Choosing moments to bound the energy of a seven-site cluster with 16 bonds in the Hubbard model

The seven sites have one orbital each, and the 16 bonds are 1–2–…–7, 1–3, 1–6, 1–7, 2–6, 2–7, 3–6, 3–7, 4–6, 4–7 and 5–7. The Hamiltonian is H = −t Σ hᵢⱼ + U Σ nᵢ↑nᵢ↓, where hᵢⱼ = Σσ (c†ᵢσ cⱼσ + h.c.) hops along a bond. Here t = −1 and U = 2, so energies are in units of |t|.

E₀ is the lowest energy of this finite lattice model with eight electrons. Which of 11 families of constraints raise a lower bound on it most?

Bounds are rounded outwards (lower ones down, upper ones up), and in the table of candidates, shares between 1.5% and 2% are rounded down. Unless stated otherwise, gaps and percentages come from the printed numbers.

The one-electron levels are −1.838, −1.637, −1 (twice), −0.380, 1.103 and 4.752, so eight free electrons close a shell below a gap of 0.620, at a total of −10.95. With the interaction, the best determinant found, with Sᶻ = 1, gives E₀ ≤ −6.1483, and a Lanczos vector of spin 0 over 1225 determinants gives E₀ ≤ −6.4547. Their difference, 0.3064, serves as the correlation energy.

A ground state makes the matrix ⟨A†B⟩ positive semidefinite for A, B in any list of operators, and has ⟨A†(Σnᵢ − 8)⟩ = 0, so the least ⟨H⟩ under these conditions is a lower bound. The first list has 1, cᵢσ, nᵢ, nᵢ↑nᵢ↓, cᵢ↑cᵢ↓, the spins Sᵢ and their adjoints. Averaging over spin rotations and the four permutations of the sites that preserve H leaves 92 unknown moments, and the bound is −8.5732. No state has the optimal moments found. They make site 4 empty, single and double with probabilities p₀ = 0.000, p₁ = 1.000 and p₂ = 0.000, for which Cauchy–Schwarz limits √(⟨h₃₄⟩² + ⟨h₄₅⟩² + ⟨h₄₆⟩² + ⟨h₄₇⟩²) to √(8p₁)(√p₀ + √p₂) = 0.00, yet they have √(1.172² + 0.624² + 0.562² + 0.562²) = 1.55.

At site 5 the equations of motion are
  [c₅↑, H] = c₄↑ + c₆↑ + c₇↑ + 2n₅↓c₅↑,
  [n₅↓c₅↑, H] = 2n₅↓c₅↑ + (n₅↓c₄↑ − S⁻₅c₄↓ + c†₄↓c₅↑c₅↓) + (n₅↓c₆↑ − S⁻₅c₆↓ + c†₆↓c₅↑c₅↓) + (n₅↓c₇↑ − S⁻₅c₇↓ + c†₇↓c₅↑c₅↓).
They suggest some of these 11 candidates, each taken together with adjoints, spin-rotated images and i ↔ j:
- Hubbard operators: nᵢ↓cᵢ↑ on the 7 sites
- spin-flip hops: c†ᵢ↑cⱼ↓ on the 16 bonds
- singlet pairs: cᵢ↑cⱼ↓ − cᵢ↓cⱼ↑ on the 16 bonds
- spin-dressed electrons: Sᶻᵢcⱼ↑ + S⁻ᵢcⱼ↓ on the 16 bonds
- pair-dressed holes: c†ⱼ↓cᵢ↑cᵢ↓ on the 16 bonds
- assisted hops: Σσ (nᵢ,−σ − ½)c†ᵢσ cⱼσ on the 16 bonds
- spin-dressed Hubbard operators: Sᶻᵢ(nⱼ↓ − ½)cⱼ↑ + S⁻ᵢ(nⱼ↑ − ½)cⱼ↓ on the 16 bonds
- distant spin dressings: Sᶻᵢcₖ↑ + S⁻ᵢcₖ↓ on the 5 pairs i, k two bonds apart
- distant pairs: cᵢσ cₖσ′ on the 5 pairs i, k two bonds apart
- two-site density matrices: ρ ⪰ 0 on the 16 bonds
- three-site density matrices: ρ ⪰ 0 on the 29 connected triples

Each round tries every candidate left. The table gives the share of the remaining gap that it closes, and the best is kept. A row ends when its family is kept. We stop after six rounds. Figures for sets whose bounds aren't printed use unrounded values.

candidate | round 1 | round 2 | round 3 | round 4 | round 5 | round 6
Hubbard operators | 68%
spin-flip hops | 0% | 0% | 0.1% | 0.4% | 1% | 0.5%
singlet pairs | 28% | 11% | 0% | 3% | 37%
spin-dressed electrons | 0% | 75%
pair-dressed holes | 24% | 11% | 29% | 34%
assisted hops | 29% | 5% | 4% | 3% | 1.8% | 3%
spin-dressed Hubbard operators | 0% | 18% | 24% | 29% | 27% | 29%
distant spin dressings | 0% | 8% | 42% | 26% | 32% | 37%
distant pairs | 9% | 0% | 1% | 0% | 0% | 7%
two-site density matrices | 21% | 12% | 4% | 0% | 0% | 0%
three-site density matrices | 43% | 48% | 42%

round | added | moments | largest block | seconds for the kept set | E₀ ≥ | gap/correlation energy
1 | Hubbard operators | 126 | 10 | 0.04 | −7.1425 | 224%
2 | spin-dressed electrons | 368 | 26 | 0.1 | −6.6290 | 57%
3 | three-site density matrices | 1010 | 26 | 1.4 | −6.5552 | 33%
4 | pair-dressed holes | 1199 | 42 | 2.1 | −6.5210 | 22%
5 | singlet pairs | 1227 | 42 | 1.4 | −6.4964 | 14%
6 | distant spin dressings | 1344 | 48 | 2.1 | −6.4810 | 8.6%

The spin-dressed electrons work together with the Hubbard operators: they raise the bound by under 0.001 in round 1, but by 0.5135 in round 2. Once the spin-dressed electrons are in, the gain from three-site density matrices falls from 0.332 to 0.0738. Leaving one family out of the final set multiplies its gap by 8.4 (Hubbard operators), 8.1 (spin-dressed electrons), 1.47 (three-site density matrices), 2.8 (pair-dressed holes), 1.71 (singlet pairs) and 1.59 (distant spin dressings).

Here are some uncertified moments of the optima found, beside the symmetry-averaged trial state's. Spin correlations are left out where the energy needn't fix them yet.

moment | round 1 | round 2 | round 6 | trial state
⟨n₁⟩ | 1.155 | 1.237 | 1.242 | 1.245
⟨n₃⟩ | 1.047 | 1.027 | 0.912 | 0.847
⟨n₄⟩ | 1.096 | 1.014 | 0.932 | 0.881
⟨n₅⟩ | 1.059 | 0.978 | 0.908 | 0.865
⟨n₆⟩ | 1.244 | 1.253 | 1.382 | 1.458
⟨n₁↑n₁↓⟩ | 0.227 | 0.322 | 0.329 | 0.334
⟨n₃↑n₃↓⟩ | 0.114 | 0.156 | 0.119 | 0.094
⟨n₄↑n₄↓⟩ | 0.208 | 0.186 | 0.147 | 0.126
⟨n₅↑n₅↓⟩ | 0.191 | 0.147 | 0.132 | 0.118
⟨n₆↑n₆↓⟩ | 0.286 | 0.336 | 0.445 | 0.512
⟨h₁₂⟩ | −1.047 | −1.325 | −1.376 | −1.423
⟨h₁₃⟩ | −0.557 | −0.446 | −0.416 | −0.377
⟨h₁₆⟩ | −0.559 | −0.551 | −0.549 | −0.554
⟨h₃₄⟩ | −0.815 | −0.983 | −1.190 | −1.321
⟨h₃₆⟩ | −0.360 | −0.386 | −0.257 | −0.205
⟨S₁·S₂⟩ | – | −0.286 | −0.276 | −0.282
⟨S₁·S₃⟩ | – | −0.046 | −0.012 | −0.0002
⟨S₁·S₆⟩ | – | −0.047 | −0.036 | −0.030
⟨S₃·S₄⟩ | – | −0.122 | −0.246 | −0.298

The mean occupations per one-electron orbital, each rounded on its own, are:

level | round 1 | round 2 | round 6 | trial state
−1.838 | 1.992 | 1.969 | 1.950 | 1.951
−1.637 | 1.922 | 1.946 | 1.898 | 1.891
−1.000 | 1.579 | 1.686 | 1.868 | 1.974
−0.380 | 0.872 | 0.617 | 0.320 | 0.121
1.103 | 0.051 | 0.079 | 0.076 | 0.069
4.752 | 0.005 | 0.018 | 0.020 | 0.018

With the multipliers checked in interval arithmetic, the families kept give −6.4810 ≤ E₀ ≤ −6.4547. For other values of U, here is the bracket with the first list and Hubbard operators, and the share of it that one more family closes.

U | −8 | −2 | 1 | 4 | 8 | 16
E₀ ≤ | −36.210 | −16.328 | −8.592 | −3.052 | 2.397 | 11.580
E₀ ≥ | −37.289 | −16.672 | −8.795 | −4.301 | 0.752 | 9.924
spin-flip hops | 0% | 0% | 0% | 0% | 0% | 0%
singlet pairs | 0% | 0% | 9% | 14% | 16% | 14%
spin-dressed electrons | 21% | 54% | 88% | 74% | 75% | 75%
pair-dressed holes | 16% | 28% | 19% | 11% | 11% | 10%
assisted hops | 34% | 14% | 4% | 11% | 19% | 30%
spin-dressed Hubbard operators | 9% | 19% | 23% | 21% | 29% | 42%
distant spin dressings | 2% | 9% | 28% | 8% | 14% | 19%
distant pairs | 0% | 0% | 0% | 0% | 0% | 0%
two-site density matrices | 18% | 14% | 5% | 18% | 27% | 36%
three-site density matrices | 66% | 52% | 52% | 45% | 51% | 59%